The Neumann gap of a polyomino of 23 squares

· · · · · · A ·
· · · · B · C ·
· D E F G H I J
K L M N O P Q ·
· R S T · · · ·
· U · · · · · ·
V W · · · · · ·

With ∂ψ/∂n = 0 on the boundary of these 23 unit squares, the continuum −∇² has λ₁ = 0. Bound λ₂. Where is its eigenfunction steepest?

Bounds are rounded outwards (lower ones down, upper ones up). Widths come from the printed bounds.

Let m be the mean of ψ on a square. Over adjacent pairs, Σ(m − m′)² ≤ ∫|∇ψ|², and the variance within the squares is at most ∫|∇ψ|²/π². Adding the variances between and within them gives 1/λ₂ ≤ 1/a + 1/π², where a is the gap of the squares' graph Laplacian.

Dropping DL, EM, GO, HP, IQ, RS and ST leaves a tree. Join every pair of squares by its path. By Cauchy–Schwarz, 23/a is at most the largest total length of the paths through one link.

link | smaller side | sizes | each side's summed distances to it | total length
FN | ABCDEFGHIJ | 10, 13 | 24, 33 | 10×13 + 13×24 + 10×33 = 772
MN | KLMRSUVW | 8, 15 | 18, 41 | 8×15 + 15×18 + 8×41 = 718
FG | ABCGHIJ | 7, 16 | 14, 49 | 7×16 + 16×14 + 7×49 = 679
LM | KLRUVW | 6, 17 | 11, 57 | 6×17 + 17×11 + 6×57 = 631
GH | ACHIJ | 5, 18 | 8, 66 | 5×18 + 18×8 + 5×66 = 564
LR | RUVW | 4, 19 | 6, 75 | 4×19 + 19×6 + 4×75 = 490
HI | ACIJ | 4, 19 | 4, 84 | 4×19 + 19×4 + 4×84 = 488
RU | UVW | 3, 20 | 3, 94 | 3×20 + 20×3 + 3×94 = 402
NO | OPQ | 3, 20 | 3, 61 | 3×20 + 20×3 + 3×61 = 303
UW | VW | 2, 21 | 1, 114 | 2×21 + 21×1 + 2×114 = 291
CI | AC | 2, 21 | 1, 104 | 2×21 + 21×1 + 2×104 = 271
OP | PQ | 2, 21 | 1, 81 | 2×21 + 21×1 + 2×81 = 225
EF | DE | 2, 21 | 1, 67 | 2×21 + 21×1 + 2×67 = 197
VW | V | 1, 22 | 0, 135 | 22 + 135 = 157
AC | A | 1, 22 | 0, 125 | 22 + 125 = 147
IJ | J | 1, 22 | 0, 106 | 22 + 106 = 128
PQ | Q | 1, 22 | 0, 102 | 22 + 102 = 124
DE | D | 1, 22 | 0, 88 | 22 + 88 = 110
KL | K | 1, 22 | 0, 84 | 22 + 84 = 106
BG | B | 1, 22 | 0, 78 | 22 + 78 = 100
MS | S | 1, 22 | 0, 73 | 22 + 73 = 95
NT | T | 1, 22 | 0, 66 | 22 + 66 = 88

So a ≥ 23/772 and λ₂ ≥ 0.0297. The full Laplacian has the diagonal (1, 1, 2, 2, 3, 3, 4, 3, 4, 1, 1, 4, 4, 4, 3, 3, 2, 3, 3, 2, 2, 1, 2). With 0.095 taken off it, the pivots are 0.905, 0.905, 0.800, 1.91, 2.38, 2.48, 2.40, 2.49, 2.25, 0.461, 0.905, 2.14, 2.65, 2.81, 1.82, 1.45, −0.495, 2.32, 1.89, 1.14, 1.25, 0.905, 0.00032. Only Q's is negative, so a > 0.095 and λ₂ ≥ 0.0940. From above, try a bilinear ψ with these corner values:

  ·   ·   ·   ·   ·   · −23 −23   ·
  ·   ·   ·   ·  −7  −6 −22 −22   ·
  ·   8   7   3  −4  −8 −17 −19 −19
 12  10   8   4  −2  −9 −14 −17 −20
 11  12  10   6   1  −8 −14 −15   ·
  ·  16  14   7   5   ·   ·   ·   ·
 24  22  21   ·   ·   ·   ·   ·   ·
 24  23  23   ·   ·   ·   ·   ·   ·

Summed from A to W, ∫|∇ψ|² = (6 + 40 + 106 + 28 + 102 + 268 + 192 + 316 + 76 + 24 + 12 + 48 + 120 + 220 + 412 + 184 + 34 + 120 + 228 + 120 + 268 + 16 + 16)/6 = 1478/3, ∫ψ² = (18228 + 1420 + 14452 + 2464 + 1140 + 136 + 1284 + 5338 + 10138 + 12666 + 4560 + 3624 + 1824 + 292 + 934 + 4648 + 8116 + 6144 + 3192 + 870 + 12124 + 19468 + 17830)/36 = 37723/9 and ∫ψ = 5/2. Without its mean, ψ gives λ₂ ≤ 0.118. On triangles of diameter h, Crouzeix–Raviart elements with Liu's correction, and conforming linear ones, give these lower and upper bounds:

h | edges | lower | upper | width/upper | time
1 | 155 | 0.100 | 0.118 | 15% | 10 ms
1/2 | 586 | 0.1049 | 0.1119 | 6.3% | 30 ms
1/4 | 2276 | 0.1068 | 0.1097 | 2.6% | 60 ms
1/8 | 8968 | 0.1076 | 0.1088 | 1.1% | 0.4 s (also bounding λ₃ to λ₆)

As the last mesh also gives λ₃ ≥ 0.260, the level is simple. An accurate trial state spends these percentages of its kinetic energy in each square, uncertified (rounding makes the sum 99%):

 ·  ·  ·  ·  ·  · <1  ·
 ·  ·  ·  ·  1  ·  3  ·
 ·  1  4  8  7  9  4 <1
<1  2  4  9 11  6  2  ·
 ·  6  6  4  ·  ·  ·  ·
 ·  9  ·  ·  ·  ·  ·  ·
 1  2  ·  ·  ·  ·  ·  ·

H, O and U take 29% of it, on 13% of the area.